Casimir inequalities for a spin-(1, ½, 1, ½, ½) Heisenberg strip with five sites, two triangles and two pendant spins per cell

Each cell n ∈ ℤ has spins aₙ, bₙ, cₙ, dₙ and fₙ of lengths 1, ½, 1, ½ and ½ (ħ = 1), and

H = Σₙ [aₙ·bₙ + aₙ·cₙ + cₙ·aₙ₊₁ + aₙ·dₙ + dₙ·aₙ₊₁ + cₙ·dₙ + dₙ·fₙ].

Bound the ground-state energy per cell, e, in exact rationals by adding angular momenta.

Bounds and percentage ranges are rounded outwards (lower ends down, upper ends up), but a fraction's decimal after ≈ is rounded to the nearest. The gap and percentages come from the printed bounds.

Averaged over n, let x = ⟨aₙ·bₙ⟩, y = ⟨aₙ·cₙ + cₙ·aₙ₊₁⟩/2, z = ⟨aₙ·dₙ + dₙ·aₙ₊₁⟩/2, u = ⟨cₙ·dₙ⟩ and v = ⟨dₙ·fₙ⟩, so that e = x + 2y + 2z + u + v. A block here is two groups of spins, with one coupling inside each and one between them. The pairs in a group of total length A add up to [A(A + 1) − Σs(s + 1)]/2, and groups of lengths A ≥ B have a scalar product in [−B(A + 1), AB]. A block's lowest level, averaged over its images under the lattice's symmetries, is a linear inequality on the means, and a linear program combines these.

Single bonds give x ≥ −1, y ≥ −2, z ≥ −1, u ≥ −1 and v ≥ −3/4, so e ≥ −1 − 4 − 2 − 1 − 3/4 = −35/4 = −8.75.

Blocks of three spins:
- c₁·(a₁ + a₂) ≥ −1×(2 + 1), so y ≥ −3/2 (the last optimum had −2).
- (a₁ + c₁ + d₁)² ≥ 3/4 (spin ½ or more) puts its three pairs' sum at or above (3/4 − 2×2 − 3/4)/2, so y + z + u ≥ −2 (was −4).
- d₁·(f₁ + a₂) ≥ −½×(3/2 + 1), so z + v ≥ −5/4 (was −7/4).
Then e = x + y + (y + z + u) + (z + v) ≥ −1 − 3/2 − 2 − 5/4 = −23/4 = −5.75. An optimal point is x = −1, y = −3/2, z = −1/2, u = 0, v = −3/4.

Blocks of four spins:
- a₂·(c₁ + b₂ + c₂) ≥ −1×(5/2 + 1), so x + 2y ≥ −7/2 (was −4).
- With c₁ + d₁ of length ½ or 3/2, (a₁ + a₂)·(c₁ + d₁) + 2 c₁·d₁ is at least −3/2 − 2 = −7/2 or −9/2 + 1 = −7/2, so y + z + u ≥ −7/4 (was −2).
Then e = (1/2)x + (1/2)(x + 2y) + (y + z + u) + (z + v) ≥ −1/2 − 7/4 − 7/4 − 5/4 = −21/4 = −5.25. An optimal point is x = −1, y = −5/4, z = −1/2, u = 0, v = −3/4. Such blocks of five or six gain nothing in x, y, z, u and v alone.

Bring in the uncoupled p = ⟨bₙ·cₙ + cₙ·bₙ₊₁⟩/2, q = ⟨bₙ·dₙ + dₙ·bₙ₊₁⟩/2, r = ⟨cₙ·dₙ₊₁ + dₙ·cₙ₊₁⟩/2 and t = ⟨cₙ·cₙ₊₁⟩, which must cancel in the end:
- With a₁ + d₁ and b₁ + c₁ of lengths (½, ½), (½, 3/2), (3/2, ½) or (3/2, 3/2), 3 (a₁ + d₁)·(b₁ + c₁) + 5 a₁·d₁ + b₁·c₁ is at least −9/4 − 5 − 1 = −33/4, −15/4 − 5 + 1/2 = −33/4, −15/4 + 5/2 − 1 = −9/4 or −45/4 + 5/2 + 1/2 = −33/4, so 3x + 3y + 5z + 3u + p + 3q ≥ −33/4.
- With c₁ + d₁ + b₂ + c₂ of length 0, 1, 2 or 3, 3 a₂·(c₁ + d₁ + b₂ + c₂) + c₁·d₁ + c₁·b₂ + c₁·c₂ + d₁·b₂ + d₁·c₂ + b₂·c₂ is at least 0 − 11/4 = −11/4, −6 − 7/4 = −31/4, −9 + 1/4 = −35/4 or −12 + 13/4 = −35/4, so 3x + 6y + 3z + u + 2p + q + r + t ≥ −35/4.
- With c₁ + b₂ + c₂ and d₁ + a₂ of lengths (½, ½), (½, 3/2), (3/2, ½), (3/2, 3/2), (5/2, ½) or (5/2, 3/2), 15 (d₁ + a₂)·(c₁ + b₂ + c₂) + 3 (c₁·b₂ + c₁·c₂ + b₂·c₂) + 35 d₁·a₂ is at least −209/4, −29/4, −221/4, −161/4, −221/4 or −221/4, so 15x + 30y + 35z + 15u + 6p + 15q + 15r + 3t ≥ −221/4.
- With c₁ + d₁ of length ½ or 3/2, −3 b₁·(c₁ + d₁) + c₁·d₁ is at least −3/4 − 1 = −7/4 or −9/4 + 1/2 = −7/4, so u − 3p − 3q ≥ −7/4.
- With c₁ + d₁ and b₂ + c₂ of lengths (½, ½), (½, 3/2), (3/2, ½) or (3/2, 3/2), −3 (c₁ + d₁)·(b₂ + c₂) + 3 c₁·d₁ + b₂·c₂ is at least −3/4 − 3 − 1 = −19/4, −9/4 − 3 + 1/2 = −19/4, −9/4 + 3/2 − 1 = −7/4 or −27/4 + 3/2 + 1/2 = −19/4, so 3u − 2p − 3q − 3r − 3t ≥ −19/4.
- With c₁ + c₂ of length 0, 1 or 2, −4 b₂·(c₁ + c₂) + c₁·c₂ is at least 0 − 2 = −2, −2 − 1 = −3 or −4 + 1 = −3, so −8p + t ≥ −3.
Then e = (2/35)(3x + 3y + 5z + 3u + p + 3q) + (37/140)(3x + 6y + 3z + u + 2p + q + r + t) + (1/420)(15x + 30y + 35z + 15u + 6p + 15q + 15r + 3t) + (6/35)(y + z + u) + (2/3)(z + v) + (2/35)(u − 3p − 3q) + (1/10)(3u − 2p − 3q − 3r − 3t) + (1/3)v + (1/35)(−8p + t) ≥ −33/70 − 37/16 − 221/1680 − 3/10 − 5/6 − 1/10 − 19/40 − 1/4 − 3/35 = −2083/420 ≈ −4.9595. An optimal point is x = −37/42, y = −151/140, z = −1/2, u = −6/35, v = −3/4, p = 131/280, q = 7/120, r = 251/840, t = 26/35.

All two-group blocks of up to six among seven consecutive spins (ordered a₁, b₁, c₁, d₁, f₁, a₂, …), with 21 unknowns, give e ≥ −19/4 = −4.75 from 8 inequalities, a separate certificate that is not printed. The uncoupled p, q, r and t were picked with hindsight, by trying subsets of the means in this program's certificate.

From above, take products of blocks in which two groups at full length are coupled to their least total spin. The projection theorem gives the moments, and a bond between blocks has their product. Periods of 1 and 2 cells were searched.
- Single spins, repeated every cell: point a₁, f₁ up and b₁, c₁, d₁ down. Then x = −1/2, y = −1, z = −1/2, u = 1/2 and v = −1/4, so e ≤ −13/4 = −3.25.
- Pairs: nothing lower was found.
- Up to five spins, repeated every two cells: couple c₁ + b₂ + c₂ (spin 5/2) with a₂ to total spin 3/2, pointing down, so that, for example, ⟨a₂·b₂⟩ = −7/10, ⟨c₁·a₂⟩ = −7/5, ⟨bᶻ₂⟩ = −21/50, ⟨cᶻ₁⟩ = −21/25 and ⟨aᶻ₂⟩ = 3/5; couple f₂ + a₃ + f₃ (spin 2) with d₂ + d₃ (spin 1) to total spin 1, pointing up, so that, for example, ⟨d₂·a₃⟩ = −3/4, ⟨d₂·f₂⟩ = −3/8, ⟨aᶻ₃⟩ = 3/4, ⟨fᶻ₂⟩ = 3/8 and ⟨dᶻ₂⟩ = −1/4; point b₁ down. Then x = (−3/8 − 7/10)/2 = −43/80, y = (−2×63/100 − 2×7/5)/4 = −203/200, z = (−2×3/20 − 2×3/4)/4 = −9/20, u = 21/100 and v = −3/8, so e ≤ −1453/400 = −3.6325.

Numerically, locally translation-invariant density matrices on 9 spins certify e ≥ −4.484 (1 s for the best cluster tried), and a matrix-product state of bond dimension 32 certifies e ≤ −4.365 (0.7 s). The gap between the rational bounds −19/4 (from all two-group blocks) and −1453/400 is 1.12, about 26% of |e| ≈ 4.365. By the numerical bounds, the rational lower bound's own error is 23 to 35% of that gap.

The matrix-product state has x = −0.723, y = −1.249, z = −0.398, u = 0.270, v = −0.619, p = 0.462, q = 0.165, r = 0.290 and t = 0.854 (uncertified). Its excess over −2083/420 is the sum of each inequality's slack times its multiplier:

inequality | slack | multiplier | product
3x + 3y + 5z + 3u + p + 3q ≥ −33/4 | 2.111 | 2/35 | 0.121
3x + 6y + 3z + u + 2p + q + r + t ≥ −35/4 | 0.396 | 37/140 | 0.105
15x + 30y + 35z + 15u + 6p + 15q + 15r + 3t ≥ −221/4 | 9.214 | 1/420 | 0.022
y + z + u ≥ −7/4 | 0.373 | 6/35 | 0.064
z + v ≥ −5/4 | 0.233 | 2/3 | 0.155
u − 3p − 3q ≥ −7/4 | 0.139 | 2/35 | 0.008
3u − 2p − 3q − 3r − 3t ≥ −19/4 | 0.709 | 1/10 | 0.071
v ≥ −3/4 | 0.131 | 1/3 | 0.044
−8p + t ≥ −3 | 0.158 | 1/35 | 0.005

These products, from the rounded means, add up to 0.595.